Heat-bath dynamics of the paths of a 3-state Markov chain

A doubly infinite sequence of the letters a, b, c is a stationary Markov chain, whose transition matrix is [[3,0,2], [4,0,1], [2,3,0]]/5. At rate 1 each site is redrawn given all the others. Bound the generator's gap Δ in equilibrium.

All bounds are rounded outwards (lower ones down, upper ones up). The percentage width comes from the printed bounds.

Minus the generator is H = Σhᵢ, with projectors hᵢ = 1 − (conditional average over site i). In each context, with a dot for that site, the odds of a:b:c are
9:0:4 in a·a
6:0:1 in b·a
1:2:0 in c·a
4:3:0 in c·c
Elsewhere its value is forced.
The moves connect all fillings of 3 or more sites, so only constants are invariant.

On 2 free sites (in parentheses) between fixed ones, the slowest blocks of H are
a(aa,ac,ca,cb)a: [[24,−12,−12,0], [−27,27,0,0], [−27,0,53,−26], [0,0,−13,13]]/39, characteristic polynomial x(x − 1)(169x² − 338x + 75), eigenvalues 0, (13 − √94)/13, 1, (13 + √94)/13
a(aa,ca,cb)c: [[28,−28,0], [−63,102,−39], [0,−52,52]]/91, characteristic polynomial x(91x² − 182x + 64), eigenvalues 0, (91 − 3√273)/91, (91 + 3√273)/91
b(aa,ac,ca,cb)a: [[123,−84,−39,0], [−189,189,0,0], [−234,0,416,−182], [0,0,−91,91]]/273, characteristic polynomial x(x − 1)(13x² − 26x + 5), eigenvalues 0, (13 − 2√26)/13, 1, (13 + 2√26)/13
b(aa,ca,cb)c: [[1,−1,0], [−6,9,−3], [0,−4,4]]/7, characteristic polynomial x(49x² − 98x + 31), eigenvalues 0, (7 − 3√2)/7, (7 + 3√2)/7
c(aa,ac,ba,bc)a: [[266,−84,−182,0], [−189,306,0,−117], [−91,0,130,−39], [0,−156,−234,390]]/273, characteristic polynomial x(x − 2)(637x² − 1274x + 612), eigenvalues 0, (91 − 5√13)/91, (91 + 5√13)/91, 2

A short certificate, checked exactly, is M = 0.42{h₁,h₂} + 0.58{h₂,h₃} + {h₁,h₃} + ΣᵢΣ_P aᵢ(P) Pᵢ ≥ 0, where h = ΣP, with one projector P for each context:
context | a₁, a₂, a₃ | 1 − Σa
a·a | 0.3, 0.5, 0.14 | 0.06
b·a | 0.32, 0.6, 0.02 | 0.06
c·a | 0.01, 0.38, 0.55 | 0.06
c·c | 0.2, 0.4, 0.34 | 0.06
The anticommutators have total weight 1 at each distance up to 2, as in H², and farther terms commute and have products ≥ 0. So the translates of M add up to at most H² − 0.06H, and Δ ≥ 0.06.

The transfer matrix on a, b, c is [[3,0,2], [4,0,1], [2,3,0]]/5. From (x − 1)(25x² + 10x + 3) = 0 its top eigenvalue is 1, with left vector (11, 3, 5) and right (1, 1, 1). So P(aa) = 33/95, P(ac) = 22/95, P(ba) = 12/95, P(bc) = 3/95, P(ca) = 2/19, P(cb) = 3/19.

Upper bounds. A test function Σₓe^(ikx)uₓ gives Δ ≤ f/S, its Dirichlet form over its variance, per site. Below, [w] is 1 where the string w occurs and 0 elsewhere. For u = [b] − [c] at k = π, f sums probability × rate × |change|² over one direction of each move that contributes: (b→a)a 12/95 × 1/3 × 1; (b→a)c 3/95 × 4/7 × 1; a(c→a)a 44/475 × 9/13 × 1; b(c→a)a 6/475 × 6/7 × 1. S is the Fourier sum of the covariances at all distances, and both come from unrounded values. The best few distinct bounds from each length of string, with k the best multiple of π/2 or π/3 for each u:
u | mean | covariance at distance 0, 1, … | k | S | f | Δ ≤
[b] | 3/19 | 48/361, −9/361, −54/9025 | 2π/3 | 1272/7201 | 8/133 | 0.341
[c] | 5/19 | 70/361, −25/361, 8/1805 | π | 55/171 | 648/8645 | 0.234
[a] − [c] | 6/19 | 268/361, −161/1805, −482/9025 | 2π/3 | 6912/7201 | 3112/8645 | 0.376
[b] − [c] | −2/19 | 148/361, −362/1805, 56/1805 | π | 142/171 | 1168/8645 | 0.163
[ac] | 22/95 | 1606/9025, −484/9025, −748/45125 | 2π/3 | 0.279 | 0.0822 | 0.295
[ba] | 12/95 | 996/9025, −144/9025, −144/9025 | 2π/3 | 0.1615 | 176/3325 | 0.328
[aac] | 66/475 | 0.120, −0.0193, −0.0193 | π | 1694/11875 | 4532/83125 | 206/539
[cba] | 12/95 | 996/9025, −144/9025, −144/9025 | 2π/3 | 0.1615 | 176/3325 | 0.328
Optimizing u on 2, 3, 4, 5, 6 sites (3, 6, 12, 24, 48 parameters, 0.05 s) gives Δ ≤ 0.151, 0.1422, 0.14110, 0.14099, 0.14097 at k = 19π/24.

Lower bounds. Let εₘ be the least nonzero level of m consecutive terms with the worst fixed boundary. Terms more than 1 apart commute, so their products are ≥ 0, and ‖h‖ ≤ 1. Squaring the block and adding its translates, as Knabe did, then gives Δ ≥ (mεₘ − 1)/(m − 1). Gosset and Mozgunov's weights j(m + 1 − j) on the terms give (75/77)(ε₈ − 1/15) at m = 8. More flexibly, a semidefinite program makes Σᵢⱼhᵢhⱼ/(m − |i − j|) − γΣhᵢ/m + Y⊗1 − 1⊗Y ≥ 0 on the block, where Y acts on the excited states of m − 1 terms, within each class of strings that they connect. Over all translates Y cancels and only distant products are missing, so H² ≥ γH and Δ ≥ γ.
m | largest matrix | εₘ ≥ | that boundary | Knabe | Gosset–Mozgunov | unknowns in Y | γ | seconds
2 | 4 | 0.2155 | b…a | none | none | 4 | fails (≈ −0.058) | 0.02
3 | 8 | 0.1531 | a…a | none | none | 26 | 0.107 | 0.04
4 | 16 | 0.1432 | a…a | none | none | 126 | 0.1342 | 0.05
5 | 32 | 0.1431 | b…a | none | 0.000265 | 550 | 0.1388 | 0.2
6 | 64 | 0.1427 | c…a | none | 0.0368 | 2294 | 0.14048 | 3
7 | 128 | 0.1428 | c…a | none | 0.0594 | – | not run | 0.04
8 | 256 | 0.1426 | a…a | 0.0201 | 0.0739 | – | not run | 0.1

What mattered at m = 5. Each version of that inequality is limited by a worst block state (uncertified), whose products at distance 0, 1, … add up to about the best γ, in units of its energy. With Y = 0 it has <1, 9, 33, 41, 17% of its energy on successive terms, whereas Y forces equal shares.
version | % of its energy in the leading contexts | products by distance | γ
Y = 0 | a·a: 57, c·a: 33, b·a: 6, c·c: 4 | 1.000, −1.090, 0.028, 0.003, ≈0 | none
no products beyond distance 1 | a·a: 62, c·a: 29, b·a: 5, c·c: 4 | 1.0000, −0.9404 | 0.0595
full | a·a: 58, c·a: 31, b·a: 6, c·c: 5 | 1.000, −0.896, 0.029, 0.005, 0.0002 | 0.1388

So 0.14048 ≤ Δ ≤ 0.14097, a width of 0.35% of the upper bound.